Bazley's bounds for two electrons on a sphere around a magnetic monopole

Two electrons on a sphere that is pierced evenly by three flux quanta have H = ½(π₁² + π₂²) + V, with V = 5/r along the chord r, for unit radius. For a radius of 5 bohr the energy is E/25 hartree. The π are kinetic momenta, every Landau level is kept, and there is no Zeeman term. E is the lowest level with total angular momentum 0, whose states are spatially antisymmetric.

Bounds are rounded outwards (lower ones down, upper ones up). Gaps come from the printed numbers.

Write the state as f(r) times the free state in the lowest Landau level. On f, H = 3/2 + K + V, and means ⟨…⟩ have the weight r⁷ on [0, 2]. Here Krᵏ = ¼k(k + 8) rᵏ − k(k + 6) rᵏ⁻², so Kr² = −16 + 5r² and Kr⁴ = −40r² + 12r⁴. ⟨Krᵏ⟩ = 0 and ⟨r⟩ = 16/9 give ⟨r⁻¹⟩ = 4/7, ⟨r²⟩ = 16/5, ⟨r³⟩ = 64/11, ⟨r⁴⟩ = 32/3, ⟨r⁵⟩ = 256/13, ⟨r⁶⟩ = 256/7, ⟨r⁷⟩ = 1024/15, ⟨r⁸⟩ = 128 and ⟨r⁹⟩ = 4096/17.

K has eigenfunctions f₀ = 1, f₁ = 1 − (5/16)r² and f₂ = 1 − (3/4)r² + (21/160)r⁴, at 0, 5 and 12, and ⟨f₁²⟩ = ⟨1 − (5/8)r² + (25/256)r⁴⟩ = 1 − 2 + 25/24 = 1/24 and ⟨f₂²⟩ = ⟨1 − (3/2)r² + (33/40)r⁴ − (63/320)r⁶ + (441/25600)r⁸⟩ = 1 − 24/5 + 44/5 − 36/5 + 441/200 = 1/200. If P projects on the first n, Schwarz's inequality gives Bazley's V ≥ P(PV⁻¹P)⁻¹P. K plus this smaller operator is an n × n matrix with all other levels untouched, so its levels are lower bounds. V⁻¹ = r/5 needs
⟨f₀|r|f₀⟩ = ⟨r⟩ = 16/9
⟨f₀|r|f₁⟩ = ⟨r − (5/16)r³⟩ = 16/9 − 20/11 = −4/99
⟨f₁|r|f₁⟩ = ⟨r − (5/8)r³ + (25/256)r⁵⟩ = 16/9 − 40/11 + 25/13 = 83/1287
⟨f₀|r|f₂⟩ = ⟨r − (3/4)r³ + (21/160)r⁵⟩ = 16/9 − 48/11 + 168/65 = −8/6435
⟨f₁|r|f₂⟩ = ⟨r − (17/16)r³ + (117/320)r⁵ − (21/512)r⁷⟩ = 16/9 − 68/11 + 36/5 − 14/5 = −2/495
⟨f₂|r|f₂⟩ = ⟨r − (3/2)r³ + (33/40)r⁵ − (63/320)r⁷ + (441/25600)r⁹⟩ = 16/9 − 96/11 + 1056/65 − 336/25 + 1764/425 = 3964/546975.
Normalized, V⁻¹ ≈ [[0.3556, −0.03959, −0.003516], [−0.03959, 0.3096, −0.05599], [−0.003516, −0.05599, 0.2899]], which is inverted before rounding.
n = 1 gives the level 5/(16/9) ≈ 2.813 < 5, so E − 3/2 ≥ 2.812.
For n = 2, inverting and adding K gives [[2.853, 0.365], [0.365, 8.277]], with lowest eigenvalue 5.565 − √(2.712² + 0.365²) ≈ 2.829 < 12, so E − 3/2 ≥ 2.828.
For n = 3, inverting and adding K gives [[2.85645, 0.38501, 0.10901], [0.38501, 8.39923, 0.66116], [0.10901, 0.66116, 15.57865]], with lowest eigenvalue 2.830 < 21, so E − 3/2 ≥ 2.829.

From above, ⟨1/r − (5/16)r⟩ = 4/7 − 5/9 = 1/63 and ⟨1/r − (5/8)r + (25/256)r³⟩ = 4/7 − 10/9 + 25/44 = 79/2772 give the Ritz matrix [[2.857, 0.389], [0.389, 8.420]], with lowest eigenvalue 5.6385 − √(2.7815² + 0.389²) ≈ 2.830. Here are the bounds on E − 3/2, with gaps relative to V's shift of this level, about 2.83.
n | lower | upper | gap
1 | 2.812 | 2.858 | 1.6%
2 | 2.8286 | 2.8301 | 0.053%
4 | 2.829630 | 2.829674 | 0.0016%
8 | 2.82966585 | 2.82966670 | 3.0×10⁻⁵%
16 | 2.829666616 | 2.829666628 | 4.2×10⁻⁷%
32 | 2.82966662736 | 2.82966662749 | 4.6×10⁻⁹%
Even functions miss the cusp f′(0)/f(0) = 5/7. Altogether 4.32966662736 ≤ E ≤ 4.32966662749.